7 repelling beads joined by 8 springs

Classical beads a to g move in a plane. Each of the springs ab, ad, ae, bc, bd, be, bf, bg has the energy r²/2, and each of the 21 pairs of beads adds 1/r², r being their distance. Springs can cross. Enclose the lowest energy E₀.

Bounds are rounded outwards (lower ones down, upper ones up), the best c down, and energies in other dimensions up. Unless stated otherwise, gaps come from the printed bounds, and shares of the gap are rounded so that they add up.

For any w > 0, 1/r² ≥ m(w) − wr²/2 with m = √(2w), and equality at w = 2/r⁴. Giving each pair a weight w leaves Σ m(w) plus a quadratic form in the positions, with the matrix Ω = L − L(w), where L is the springs' graph Laplacian and L(w) that of the weights. So Ω ⪰ 0 proves E₀ ≥ Σ m(w).

Equal weights. The degrees are 3, 6, 1, 2, 2, 1, 1, and det(λ − L) = λ(λ − 1)³(λ − 2)(λ − 4)(λ − 7). Its lowest nonzero root, 1, must cover the eigenvalue 7w of L(w), so w = 0.1428 (rounded down) and E₀ ≥ 11.22.

Paths. There are 8, 13 pairs at graph distances D = 1, 2. Try w = c/D⁴. By Cauchy–Schwarz a pair's r² is at most D times the sum of r² along a shortest path, so it loads each spring there by c/D³, shared equally among such paths. The loads, divided by c, are
bc bf bg: 1 + 5/8 = 1.625
bd be: 1 + (7/2)/8 = 1.4375
ab: 1 + 3/8 = 1.375
ad ae: 1 + (1/2)/8 = 1.0625
Loads up to 1 keep Ω ⪰ 0, so c ≈ 0.6154. The unrounded c gives m ≈ 1.1094, 0.2774 and E₀ ≥ 12.48. Testing Ω directly allows c = 0.7272, for 13.56.

Free weights. E is convex in the Gram matrix of the beads, so its minimum in 6 dimensions is easy to find, and its unrounded distances give the best w, here rounded down.
pairs | D | r | w | m | r in 2D
ab | 1 | 1.303 | 0.692 | 1.1764 | 1.35
ad ae | 1 | 1.185 | 1.01 | 1.4213 | 1.12
bc bf bg | 1 | 1.423 | 0.487 | 0.9869 | 1.46–1.48
bd be | 1 | 1.366 | 0.574 | 1.0714 | 1.43
ac af ag | 2 | 2.366 | 0.0637 | 0.3569 | 2.39–2.82
cd ce df dg ef eg | 2 | 2.255 | 0.0773 | 0.3932 | 1.62–2.87
cf cg fg | 2 | 2.126 | 0.0978 | 0.4423 | 1.58–2.67
de | 2 | 2.172 | 0.0898 | 0.4238 | 2.10
Ω has the diagonal 0.097, 2.699, 0.099, 0.094, 0.094, 0.099, 0.099, and exact elimination finds only the positive pivots 0.1, 1.72, 0.001, 0.003, 0.002, 0.0007. So E₀ ≥ 14.30. Weights of 14 digits (<0.01 s) give 14.31, and with the best of 150 descents in 2D,
14.31 ≤ E₀ ≤ 14.91.

Relative to the upper bound, the gap is 25% with equal weights, 16% with paths, 9.1% with the best c and 4.0% with free weights. The relaxed optimum spans 4 dimensions (numerically), with Σx² = 4.54, 2.36, 2.26, 2.26 along its principal axes. The trial has Σx² = 6.59, 5.77. Of the gap, from unrounded values, 0.9% is the quadratic form Ω, and the tangents lose 99.1%, led by the rows of cd (53.1%), cf (35.5%) and ac (3.8%). The best energies found in 1D (21.79) and in 3D (14.45) obey the same bound.